A lower bound worked in full for thiazole (C₃H₃NS), (4e, 4o)

The model geometry is planar Cs, with these bond lengths in Å: C1–C2 1.36; C1–N 1.35; C2–S 1.72; C3–S 1.74; C3–N 1.28; C1–H1 1.07; C2–H2 1.07; C3–H3 1.07. Angles: N–C1–C2 115°, S–C2–C1 110°, H1–C1–C2 126°, H2–C2–C1 129°, H3–C3–N 124°. H is the Coulomb Hamiltonian of 4 electrons in the 4 natural orbitals of a ¹A′ CASSCF/cc-pVDZ solution, with 20 inner orbitals (17 a′, 3 a″) kept full.

Orbitals (Cs labels; main atomic weights):
1 (a′): σ(C1–N); N 2p 46%, C1 2p 34%
2 (a″): π(C3–N); N 2p 56%, C3 2p 34%
3 (a″): π*(C3–N); C3 2p 43%, N 2p 41%
4 (a′): σ*(C1–N); C1 2p 32%, N 2p 28%, C1 2s 19%

With E_pq = Σ_σ a†_pσ a_qσ, and leaving out the constant energy of the nuclei and inner orbitals, H = Σ h_pq E_pq + ½ Σ (pq|rs)(E_pq E_rs − δ_qr E_ps). The integrals below, rounded to whole millihartrees (mEh), define this finite model, whose lower bounds say nothing about the continuum. Those not related to them by permutation symmetry are zero.
h₁₁ = −2451, h₂₂ = −1834, h₃₃ = −1442, h₄₄ = −1297, h₁₄ = 267, h₂₃ = −358
(11|11) = 750, (22|22) = 479, (33|33) = 523, (44|44) = 776, (11|22) = 461, (11|33) = 471, (11|44) = 735, (22|33) = 486, (22|44) = 467, (33|44) = 493
(12|12) = 27, (13|13) = 19, (14|14) = 184, (23|23) = 143, (24|24) = 16, (34|34) = 27
(11|14) = −83, (11|23) = 145, (12|13) = 19, (12|24) = −11, (12|34) = −23, (13|24) = −15, (13|34) = −20, (14|22) = −98, (14|23) = −83, (14|33) = −121, (14|44) = −99, (22|23) = 90, (23|33) = 101, (23|44) = 162, (24|34) = 16

Enclose its lowest singlet energy E by a trial state and a certificate short enough to check.

Energy bounds are rounded outwards (lower ones down, upper ones up), and floors on eigenvalues and the certificate's constant are rounded down. Gaps come from the printed energies.

The determinant Φ with occupations |2200⟩ has E₀ = 2h₁₁ + 2h₂₂ + (11|11) + (22|22) + 4(11|22) − 2(12|12) = −5551. These orthogonal functions have its spin:
E₃₂²Φ/2, with coupling to Φ (23|23) = 143, lies −2h₂₂ + 2h₃₃ − (22|22) + (33|33) − 4(11|22) + 4(11|33) + 2(12|12) − 2(13|13) = 884 above it
E₄₁²Φ/2, with coupling to Φ (14|14) = 184, lies −2h₁₁ + 2h₄₄ − (11|11) + (44|44) − 4(11|22) + 4(22|44) + 2(12|12) − 2(24|24) = 2380 above it
E₃₂E₄₁Φ, with squared norm 4 and coupling to Φ −2(13|24) + 4(14|23) = −302
On Φ and these, H − E₀ has the lower triangle [0; 143, 884; 184, 0, 2380; −302, −286, −286, 7690]. The coefficients 1, −0.14, −0.07, 0.03 give E ≤ −5551 − 44.407/1.0281 ≤ −5594.19. Full CI, which is numerically exact, gives E ≤ −5595.938, so the correlation energy E₀ − E is 44.938 mEh.

On 4 electrons, H is a sum over pairs of K = (h + h′)/3 + v, where h and h′ act on the pair's two electrons and v is their repulsion. A singlet has on average 3 singlet and 3 triplet pairs. Each costs at least K's lowest eigenvalue for its spin (the D condition). The normalized pair 11 has 2×(−2451)/3 + 750 = −884.0, and 12 has (−2451 − 1834)/3 + 461 ± 27. Here are K's blocks, as rounded lower triangles, each with a floor on its eigenvalues that was proved by exact elimination.
Singlet 11, 14, 22, 23, 33, 44: [−884.0; 8.5, −330.3; 27.0, −15.6, −743.7; 26.9, −38.0, −41.5, −463.0; 19.0, −28.3, 143.0, −25.9, −438.3; 184.0, −14.1, 16.0, 22.6, 27.0, −88.7] ≥ −929.4
Singlet 12, 13, 24, 34: [−940.3; 44.7, −807.7; −20.0, −106.0, −560.7; −98.0, −52.0, 58.7, −393.0] ≥ −966.0
Triplet 12, 13, 24, 34: [−994.3; 6.7, −845.7; −2.0, 60.0, −592.7; 68.0, 12.0, 26.7, −447.0] ≥ −1003.0
Triplet 14, 23: [−698.3; −8.0, −749.0] ≥ −750.3
So E ≥ −3×966.0 − 3×1003.0 = −5907.0, a gap of 692% of the correlation energy.

Holes give the Q condition. The full shell has the Fock elements F₁₁ = −2451 + 750 + 2×461 − 27 + 2×471 − 19 + 2×735 − 184 = 1403, F₂₂ = −1834 + 479 + 2×461 − 27 + 2×486 − 143 + 2×467 − 16 = 1287, F₃₃ = −1442 + 523 + 2×471 − 19 + 2×486 − 143 + 2×493 − 27 = 1792, F₄₄ = −1297 + 776 + 2×735 − 184 + 2×467 − 16 + 2×493 − 27 = 2642, F₁₄ = −322 and F₂₃ = 412, and the energy tr(h + F) = 100. Its 4 holes have −F for h and the same repulsion, and form 3 singlet and 3 triplet pairs.
Singlet 11, 14, 22, 23, 33, 44: [−185.3; 34.4, −429.3; 27.0, −15.6, −379.0; 26.9, −38.0, −66.9, −397.3; 19.0, −28.3, 143.0, −51.4, −671.7; 184.0, 11.8, 16.0, 22.6, 27.0, −985.3] ≥ −1027.8
Singlet 12, 13, 24, 34: [−408.7; 26.7, −575.0; −1.7, −106.0, −826.7; −98.0, −33.7, 40.7, −958.0] ≥ −985.0
Triplet 12, 13, 24, 34: [−462.7; −11.3, −613.0; −20.3, 60.0, −858.7; 68.0, −6.3, 8.7, −1012.0] ≥ −1021.3
Triplet 14, 23: [−797.3; −8.0, −683.3] ≥ −797.9
So E ≥ 100 − 3×1027.8 − 3×1021.3 = −6047.3, a gap of 1004%.

Subtracting squares first does better. Let γ_pq = ⟨E_pq⟩ and Γ_pq,rs = Σ_στ ⟨a†_pσ a†_qτ a_sτ a_rσ⟩ = Γ_qp,sr = Γ_rs,pq in a real state, so that ⟨H⟩ = Σ h_pq γ_pq + ½ Σ (pr|qs) Γ_pq,rs. ‖B‖² is ⟨B†B⟩ summed over any spin components, P†_pq = a†_p↑a†_q↓ + a†_q↑a†_p↓ (one term if p = q), and σ_pq = a†_p σ a_q with Pauli's matrices.
s₁ = ‖P†₂₂ − 0.25P†₂₃ + 0.15P†₃₃ − 0.05P†₁₄‖² = 1.1525 − 0.0025γ₁₁ − 1.0625γ₂₂ − 0.085γ₃₃ − 0.0025γ₄₄ + 0.575γ₂₃ + 0.0025Γ₁₄,₁₄ + 0.0025Γ₁₄,₄₁ + 0.5Γ₂₂,₂₂ + 0.0625Γ₂₃,₂₃ + 0.0625Γ₂₃,₃₂ + 0.01125Γ₃₃,₃₃ − 0.1Γ₁₄,₂₂ + 0.025Γ₁₄,₂₃ + 0.025Γ₁₄,₃₂ − 0.015Γ₁₄,₃₃ − 0.5Γ₂₂,₂₃ + 0.15Γ₂₂,₃₃ − 0.075Γ₂₃,₃₃
s₂ = ‖σ₁₁ − 0.14σ₁₄‖² = 3γ₁₁ + 0.0588γ₄₄ − 0.84γ₁₄ − 3Γ₁₁,₁₁ − 0.0392Γ₁₄,₁₄ − 0.0196Γ₁₄,₄₁ + 0.84Γ₁₁,₁₄
s₃ = ‖P†₁₁ + 0.09P†₄₄ + 0.06P†₂₂ + 0.03P†₃₃‖² = 1.0126 − γ₁₁ − 0.0036γ₂₂ − 0.0009γ₃₃ − 0.0081γ₄₄ + 0.5Γ₁₁,₁₁ + 0.0018Γ₂₂,₂₂ + 0.00045Γ₃₃,₃₃ + 0.00405Γ₄₄,₄₄ + 0.06Γ₁₁,₂₂ + 0.03Γ₁₁,₃₃ + 0.09Γ₁₁,₄₄ + 0.0018Γ₂₂,₃₃ + 0.0054Γ₂₂,₄₄ + 0.0027Γ₃₃,₄₄
s₄ = ‖E₁₄ − 0.26E₂₃ − 0.11E₃₂ + 0.1E₄₁‖² = 0.01γ₁₁ + 0.0121γ₂₂ + 0.0676γ₃₃ + γ₄₄ + 1.01Γ₁₄,₄₁ + 0.0797Γ₂₃,₃₂ + 0.2Γ₁₁,₄₄ − 0.272Γ₁₂,₄₃ − 0.542Γ₁₃,₄₂ + 0.0572Γ₂₂,₃₃
s₅ = ‖E₁₂ − 0.33E₄₃ + 0.16E₁₃‖² = γ₂₂ + 0.1345γ₃₃ + 0.32γ₂₃ + Γ₁₂,₂₁ + 0.0256Γ₁₃,₃₁ + 0.1089Γ₃₄,₄₃ + 0.32Γ₁₂,₃₁ − 0.66Γ₁₃,₂₄ − 0.1056Γ₁₃,₃₄
s₆ = ‖E₁₃ − 0.6E₂₄ + 0.27E₂₁‖² = 0.0729γ₁₁ + γ₃₃ + 0.36γ₄₄ − 0.324γ₁₄ + 0.0729Γ₁₂,₂₁ + Γ₁₃,₃₁ + 0.36Γ₂₄,₄₂ + 0.54Γ₁₁,₂₃ − 0.324Γ₁₂,₂₄ − 1.2Γ₁₄,₃₂
s₇ = ‖P†₂₂ + 0.15P†₃₃ − 0.07P†₁₁ + 0.01P†₄₄‖² = 1.0275 − 0.0049γ₁₁ − γ₂₂ − 0.0225γ₃₃ − 0.0001γ₄₄ + 0.00245Γ₁₁,₁₁ + 0.5Γ₂₂,₂₂ + 0.01125Γ₃₃,₃₃ + 0.00005Γ₄₄,₄₄ − 0.07Γ₁₁,₂₂ − 0.0105Γ₁₁,₃₃ − 0.0007Γ₁₁,₄₄ + 0.15Γ₂₂,₃₃ + 0.01Γ₂₂,₄₄ + 0.0015Γ₃₃,₄₄
s₈ = ‖E₂₃ + 0.28E₁₄ + 0.13E₃₂ − 0.04E₄₁‖² = 0.0016γ₁₁ + 0.0169γ₂₂ + γ₃₃ + 0.0784γ₄₄ + 0.08Γ₁₄,₄₁ + 1.0169Γ₂₃,₃₂ − 0.0224Γ₁₁,₄₄ − 0.0072Γ₁₂,₄₃ + 0.5496Γ₁₃,₄₂ + 0.26Γ₂₂,₃₃
s₉ = ‖E₁₃ + 0.22E₄₃ − 0.09E₁₂‖² = 0.0081γ₂₂ + 1.0484γ₃₃ − 0.18γ₂₃ + 0.0081Γ₁₂,₂₁ + Γ₁₃,₃₁ + 0.0484Γ₃₄,₄₃ − 0.18Γ₁₂,₃₁ − 0.0396Γ₁₃,₂₄ + 0.44Γ₁₃,₃₄

In ⟨H⟩ − 182s₁ − 37s₂ − 486s₃ − 497s₄ − 120.9s₅ − 66.3s₆ − 53s₇ − 126s₈ − 35.6s₉, these coefficients change:
constant: −1.1525×182 − 1.0126×486 − 1.0275×53 ≥ −756.34
γ₁₁: −2451 + 0.0025×182 − 3×37 + 486 − 0.01×497 − 0.0729×66.3 + 0.0049×53 − 0.0016×126 ≈ −2085.29
γ₂₂: −1834 + 1.0625×182 + 0.0036×486 − 0.0121×497 − 120.9 + 53 − 0.0169×126 − 0.0081×35.6 ≈ −1715.21
γ₃₃: −1442 + 0.085×182 + 0.0009×486 − 0.0676×497 − 0.1345×120.9 − 66.3 + 0.0225×53 − 126 − 1.0484×35.6 ≈ −1704.38
γ₄₄: −1297 + 0.0025×182 − 0.0588×37 + 0.0081×486 − 497 − 0.36×66.3 + 0.0001×53 − 0.0784×126 ≈ −1825.53
γ₁₄: 534 + 0.84×37 + 0.324×66.3 ≈ 586.56
γ₂₃: −716 − 0.575×182 − 0.32×120.9 + 0.18×35.6 = −852.93
Γ₁₁,₁₁: 375 + 3×37 − 0.5×486 − 0.00245×53 ≈ 242.87
Γ₁₂,₂₁: 27 − 120.9 − 0.0729×66.3 − 0.0081×35.6 ≈ −99.02
Γ₁₃,₃₁: 19 − 0.0256×120.9 − 66.3 − 35.6 ≈ −86
Γ₁₄,₁₄: 735 − 0.0025×182 + 0.0392×37 ≈ 736
Γ₁₄,₄₁: 184 − 0.0025×182 + 0.0196×37 − 1.01×497 − 0.08×126 ≈ −327.78
Γ₂₂,₂₂: 239.5 − 0.5×182 − 0.0018×486 − 0.5×53 ≈ 121.13
Γ₂₃,₂₃: 486 − 0.0625×182 ≈ 474.63
Γ₂₃,₃₂: 143 − 0.0625×182 − 0.0797×497 − 1.0169×126 ≈ −36.12
Γ₂₄,₄₂: 16 − 0.36×66.3 ≈ −7.87
Γ₃₃,₃₃: 261.5 − 0.01125×182 − 0.00045×486 − 0.01125×53 ≈ 258.64
Γ₃₄,₄₃: 27 − 0.1089×120.9 − 0.0484×35.6 ≈ 12.11
Γ₄₄,₄₄: 388 − 0.00405×486 − 0.00005×53 ≈ 386.03
Γ₁₁,₁₄: −166 − 0.84×37 = −197.08
Γ₁₁,₂₂: 27 − 0.06×486 + 0.07×53 = 1.55
Γ₁₁,₂₃: 38 − 0.54×66.3 ≈ 2.2
Γ₁₁,₃₃: 19 − 0.03×486 + 0.0105×53 ≈ 4.98
Γ₁₁,₄₄: 184 − 0.09×486 − 0.2×497 + 0.0007×53 + 0.0224×126 ≈ 43.72
Γ₁₂,₂₄: −22 + 0.324×66.3 ≈ −0.52
Γ₁₂,₃₁: 38 − 0.32×120.9 + 0.18×35.6 = 5.72
Γ₁₂,₄₃: −166 + 0.272×497 + 0.0072×126 ≈ −29.91
Γ₁₃,₂₄: −46 + 0.66×120.9 + 0.0396×35.6 ≈ 35.2
Γ₁₃,₃₄: −40 + 0.1056×120.9 − 0.44×35.6 ≈ −42.9
Γ₁₃,₄₂: −166 + 0.542×497 − 0.5496×126 ≈ 34.12
Γ₁₄,₂₂: −22 + 0.1×182 = −3.8
Γ₁₄,₂₃: −46 − 0.025×182 = −50.55
Γ₁₄,₃₂: −30 − 0.025×182 + 1.2×66.3 = 45.01
Γ₁₄,₃₃: −40 + 0.015×182 = −37.27
Γ₂₂,₂₃: 180 + 0.5×182 = 271
Γ₂₂,₃₃: 143 − 0.15×182 − 0.0018×486 − 0.0572×497 − 0.15×53 − 0.26×126 ≈ 45.69
Γ₂₂,₄₄: 16 − 0.0054×486 − 0.01×53 ≈ 12.85
Γ₂₃,₃₃: 202 + 0.075×182 = 215.65
Γ₃₃,₄₄: 27 − 0.0027×486 − 0.0015×53 ≈ 25.61
Sharing each, unrounded, among its equal moments gives new integrals, and a new K.
Singlet 11, 14, 22, 23, 33, 44: [−904.45; −1.10, −895.39; 1.55, −2.69, −901.22; 1.55, −2.77, −9.41, −701.35; 4.98, −26.35, 45.69, −48.55, −618.98; 43.72, −1.75, 12.85, 22.63, 25.61, −444.96] ≥ −908.80
Singlet 12, 13, 24, 34: [−904.85; 5.71, −878.22; −0.50, 34.66, −721.11; −29.95, −44.69, 35.85, −671.52] ≥ −908.79
Triplet 12, 13, 24, 34: [−706.81; −0.02, −706.23; −0.02, 0.54, −705.38; −0.05, 1.79, 3.85, −695.75] ≥ −706.82
Triplet 14, 23: [−239.83; −47.78, −629.12] ≥ −634.91
So E ≥ −756.34 − 3×908.80 − 3×706.82 = −5603.20, a gap of 16%, and with the short trial state −5603.20 ≤ E ≤ −5594.19.

What each square buys, with the weights optimized afresh each time:
square | E ≥ with those up to it | E ≥ with all but it
s₁ | −5807 | −5633.3
s₂ | −5736.4 | −5644.8
s₃ | −5686.6 | −5682.5
s₄ | −5637.3 | −5676.2
s₅ | −5625.5 | −5637.0
s₆ | −5613.3 | −5616.4
s₇ | −5607.4 | −5613.3
s₈ | −5604.7 | −5607.4
s₉ | −5603.0 | −5604.7

A semidefinite program over all squares of aa, a†a† and a†a (DQG) certifies −5597.343 (a gap of 3.1%, in 0.03 s). Adding T1 and T2′, the sums of two squares of cubic operators whose three-electron terms cancel, gives −5595.962 (a gap of 0.053%, in 0.08 s).